The best shape of cluster for the Hubbard model on the NbO net at n = 1/3

Spin-½ electrons move on an infinite three-dimensional lattice with sites A, B and C in each cell. Each cell's bonds, with the far end's cell offset in brackets, are B–A(1,0,0), C–A(1,0,0), A–B(0,1,0), C–B(0,1,0), A–C(0,0,1), B–C(0,0,1). Each site has four bonds.

  H = −Σ_bonds t T_ij + Σ_sites U d_i,

with T_ij = Σ_σ (c†_iσ c_jσ + h.c.), n_i = n_i↑ + n_i↓ and d_i = n_i↑ n_i↓. Here t = 1 and U = 3. There are n = 1/3 electrons per site, or 1 per cell, and e is the ground-state energy per site.

Which of these clusters of six sites gives the highest lower bound on e? Sites are named by position, so B100 is site B of cell (1,0,0).
  (a) A000 B000 C001 B010 C011 A100
  (b) A000 B000 C000 C001 B010 B011
  (c) A000 B000 C001 B010 B011 A100
  (d) A000 B000 A001 C001 B011 A101
  (e) A000 A001 C001 B011 A101 A111
  (f) A000 B000 C000 C001 B010 A100

Bounds are rounded outwards (lower ones down, upper ones up). Gaps come from the printed numbers.

Averaging a ground state over the lattice's symmetries keeps its energy and gives equivalent terms equal means. All sites are equivalent. So if a cluster operator h has the same total coefficient, for each type of term, as one cell of H − μ Σ n_i, then 3e − μ = ⟨h⟩, which is at least the lowest level λ of h over all sectors of particle number and Sᶻ. Each bound has its own best μ, and a cluster's means refer to a mixture of the lowest states of h with the right density. A cell has six bonds, so with the sites numbered as listed, equal weights are:
cluster | bonds | shape | weight of a bond | of a site
(a) | 13 14 23 26 45 | path | 6/5 | 1/2
(b) | 14 15 24 35 46 | tree | 6/5 | 1/2
(c) | 13 14 23 26 35 | tree | 6/5 | 1/2
(d) | 14 24 35 45 46 | tree | 6/5 | 1/2
(e) | 13 24 34 35 46 | tree | 6/5 | 1/2
(f) | 14 15 24 26 35 36 | 6-ring | 1 | 1/2

Upper bounds come from trial states. Uncorrelated sites, filled at random so as to minimize just the on-site terms, have energy 0. A Hartree–Fock state with no appreciable local spins and about equal densities on all sites gives e ≤ −0.8394. Separate rods holding 13/18 of the bonds, in matrix-product states of bond dimension 50, give e ≤ −0.7124. A gap is the distance from a lower bound to −0.8394, relative to the energy 0.8394 gained over the uncorrelated sites.

Each bound is at its best μ. N lists the particle numbers in one optimal mixture, with uncertified probabilities.
cluster | equal weights | optimized weights | gap | N | seconds
(a) | −1.3629 | −1.2736 | 52% | 2 | 0.3
(b) | −1.4294 | −1.2710 | 51% | 2 (0.997), others (0.003) | 0.5
(c) | −1.4461 | −1.2706 | 51% | 2 | 0.4
(d) | −1.5442 | −1.2688 | 51% | 2 | 0.6
(e) | −1.4994 | −1.2699 | 51% | 2 | 0.3
(f) | −1.2735 | −1.2735 | 52% | 2 | 0.3

Cluster (d) is best after optimization, while with equal weights (f) is best. More bonds do not settle it: (f) has 6, against 5 in (d). Reweighting helps (d) most, by 0.2754.

The weights of (a), at μ = −2.99, round to
  h = −1.99 T_13 − 3(T_14 + T_23)/2 − 1.01(T_26 + T_45)/2 + 5.72(d_1 + d_3)/2 + 2.99(d_2 + d_4)/2 + 0.29(d_5 + d_6)/2 + 5.61(n_1 + n_3)/2 + 3(n_2 + n_4)/2 + 0.36(n_5 + n_6)/2.
With 0, 1, 2, … electrons the lowest levels are about 0.00, −0.53, −0.831, −0.825, −0.76, −0.32, 0.24, 1.77, 3.73, 7.55, 11.72, 18.84, 26.94. The proved minimum gives e ≥ [−0.8306 − 2.99]/3 ≥ −1.2736.

The weights of (e), at μ = −2.46, round to
  h = −3.77(T_13 + T_24 + T_35 + T_46)/4 − 2.23 T_34 + 2.28(d_1 + d_2 + d_5 + d_6)/4 + 6.72(d_3 + d_4)/2 + 1.19(n_1 + n_2 + n_5 + n_6)/4 + 6.19(n_3 + n_4)/2.
The levels are about 0.00, −0.78, −1.350, −1.28, −1.14, −0.58, −0.02, 0.80, 1.61, 4.11, 7.24, 14.85, 23.76. The proved minimum gives e ≥ [−1.3496 − 2.46]/3 ≥ −1.2699.

For (d), at μ = −3.53, h is the sum over rows of the coefficient times the average of the operators.
operators | equal share | mean at equal shares (uncertified) | optimized coefficient, rounded
T_ij, total −6:
  T_14, T_24, T_46 | 3/5 | 0.85 | −4.32
  T_35 | 1/5 | 0.43 | −0.11
  T_45 | 1/5 | 1.12 | −1.57
d_i, total 9:
  d_1, d_2, d_6 | 1/2 | 0.01 | 3.02
  d_3 | 1/6 | 0.001 | −0.21
  d_4 | 1/6 | 0.14 | 4.98
  d_5 | 1/6 | 0.02 | 1.21
n_i, total 10.59:
  n_1, n_2, n_6 | 1/2 | 0.23 | 3.81
  n_3 | 1/6 | 0.12 | 0.11
  n_4 | 1/6 | 0.81 | 5.18
  n_5 | 1/6 | 0.40 | 1.49
The levels are about 0.00, −0.274, −0.276, −0.283, −0.23, 1.19, 2.66, 4.39, 6.62, 8.85, 11.38, 19.03, 30.18. The proved minimum gives e ≥ [−0.2833 − 3.53]/3 = −1.2711. A separate certificate, not shown, has less rounded coefficients, and its own minimum over all particle numbers gives −1.2688. Equal weights let ⟨n_4⟩ exceed ⟨n_3⟩ by 0.69, and the optimum brings both to about 0.33.

The gap 0.4294 of (d) splits among the terms of H by the difference of their uncertified means:
term | coefficient per site | mean in the bound | in the best trial state | part of the gap
T_ij | −2 | 0.659 | 0.461 | 0.396
d_i | 3 | 0.017 | 0.028 | 0.033

Two shapes can share H, each adding its own λ. Pairing (d) with (a), (b), (c), (e) or (f) gains nothing at this precision.

Result: −1.2688 ≤ e ≤ −0.8394, a gap of 51%. The lower bound comes from the separate certificate for cluster (d).

With U set to zero, the optimized bounds become (a) −1.3334, (b) −1.3334, (c) −1.3334, (d) −1.3334, (e) −1.3334 and (f) −1.3334, so now (a), (b), (c), (d), (e) and (f) tie for best.